Quantum bond vibrations in an acyclic C₁₃H₁₅⁺ skeleton

In a Su–Schrieffer–Heeger model without Coulomb terms, 12 π electrons in all, each of spin ½, move on 13 carbon atoms, bonded along 1–2–3–4–5–6–7–8, 4–13, 5–11–12, 6–9–10. The one-electron matrix h has −t on each of the 12 bonds, and each t is the coordinate of its own untruncated oscillator, with the potential (t − 1)²/κ and the quantum ω. In units of an unstrained bond's hopping, κ = 0.5 and ω = 0.1. Enclose the ground energy E, counted from the free oscillators' zero-point energy.

Bounds are rounded outwards (lower ones down, upper ones up), and both terms of a bond's energy are rounded so as to lower it. The tables' gaps come from the printed numbers.

At t = 1, det(x + h) = x(x − 1)²(x + 1)²(x² − 3)(x⁶ − 7x⁴ + 10x² − 1). The occupied Hückel levels are −2.250, −1.732, −1.352, −1.000, −1.000, −0.329, which give −15.326. A Lewis structure that doubles 2–3, 4–13, 5–6, 7–8, 9–10, 11–12, at t = 1.5, gives E ≤ −6·2.5 = −15.

At any geometry the electrons' energy is at least −tr|X| − μ, with X = h − μ, and tr|X| ≤ tr(A + XA⁻¹X)/2 for every matrix A > 0. That is quadratic in the t's, so H lies above a set of softened harmonic oscillators. For μ = 0 and a diagonal A, each atom adds −A/2. A bond gains −ct², with c the mean of 1/A on its two atoms, and its ground energy is −c/(1 − κc) + (ω/2)(√(1 − κc) − 1).
A = 1.9, as in McClelland's bound, gives E ≥ −13·0.95 − 12(0.7143 + 0.0071) = −21.0068. Better, take A = 1.4 on the five atoms with one bond, 1.9 on the five atoms with two bonds and 2.3 on the three atoms with three bonds:
four bonds of type 1–2: c = 165/266, 1 − κc = 367/532, energy −0.8992 − 0.0085
one bond of type 1–3: c = 185/322, 1 − κc = 459/644, energy −0.8062 − 0.0078
one bond of type 2–2: c = 10/19, 1 − κc = 14/19, energy −0.7143 − 0.0071
four bonds of type 2–3: c = 210/437, 1 − κc = 332/437, energy −0.6326 − 0.0065
two bonds of type 3–3: c = 10/23, 1 − κc = 18/23, energy −0.5556 − 0.0058
So E ≥ −(5·1.4 + 5·1.9 + 3·2.3)/2 − 4·0.9077 − 1·0.814 − 1·0.7214 − 4·0.6391 − 2·0.5614 = −20.5454.

From above, relaxing the bonds to t = 1 + κp, with p the bond order, moves the levels to −2.86, −2.26, −1.82, −1.46, −1.41, −0.55, at an elastic cost of 2.704. From the unrounded levels, that determinant gives E ≤ −17.996, and mixing in states with one phonon and one electron–hole pair gives E ≤ −18.024 (30 ms). The unrounded levels' HOMO–LUMO gap goes from 0.329 to 0.549. The tables give upper minus lower bound relative to the upper bound's gain over Hückel, here 2.698. The choice A = |X|, with μ at the Fermi level, makes the inequality exact at one geometry. At the relaxed one its diagonal is 1.20, 1.85, 1.49, 2.11, 1.89, 1.93, 1.80, 1.33, 1.80, 1.33, 1.81, 1.32, 1.11. The first two rows are worked above, and each later bound is a separate certificate with a full matrix A.
A | E ≥ | gap
a number | −21.0068 | 111%
by number of bonds | −20.5454 | 93%
|X| with every t ≈ 1.32 | no bound: the oscillators are unstable | undefined
|X| at the relaxed geometry | −18.184 | 5.9%
optimized (20 ms) | −18.171 | 5.4%

At the relaxed geometry the comparison potential touches the true one and is convex, so for classical nuclei that geometry is the global minimum (to 10⁻⁶ in energy). The optimized A leaves frequencies of 0.49, 0.53, 0.62, 0.66, 0.66, 0.71, 0.74, 0.84, 0.85, 0.85, 0.86, 0.88 times ω. Against the determinant it loses 0.175, 5.2% of that in the potential's minimum and 94.8% in zero-point energy, while the phonon admixture gains 0.028. Uncertified:
bonds | Hückel p | relaxed t | mean t in the lower bound
1–2 | 0.78 | 1.40 | 1.40
2–3 | 0.59 | 1.29 | 1.28
3–4 | 0.53 | 1.26 | 1.26
4–5 | 0.40 | 1.18 | 1.18
4–13 | 0.72 | 1.37 | 1.37
5–6 | 0.65 | 1.36 | 1.34
5–11 | 0.46 | 1.20 | 1.21
6–7, 6–9 | 0.45 | 1.20 | 1.20
7–8, 9–10 | 0.88 | 1.46 | 1.45
11–12 | 0.87 | 1.45 | 1.45

one change | range of relaxed t | E ≥, relaxed A | E ≥, optimized A | E ≤ | gap
ω = 0.03 | as above | −18.053 | −18.051 | −18.005 | 1.7%
ω = 0.3 | as above | −18.558 | −18.481 | −18.074 | 15%
ω = 0.5 | as above | −18.932 | −18.762 | −18.116 | 23%
ω = 1 | as above | −19.866 | −19.397 | −18.199 | 42%
κ = 0.1 | 1.04 to 1.09 | −15.898 | −15.897 | −15.861 | 6.7%
κ = 0.2 | 1.08 to 1.18 | −16.468 | −16.466 | −16.399 | 6.2%
κ = 0.3 | 1.11 to 1.27 | −17.039 | −17.034 | −16.939 | 5.9%
κ = 1.2 | 1.36 to 2.13 | unstable | −22.190 | −21.890 | 4.6%
κ = 1.5 | 1.42 to 2.43 | unstable | −23.944 | −23.574 | 4.5%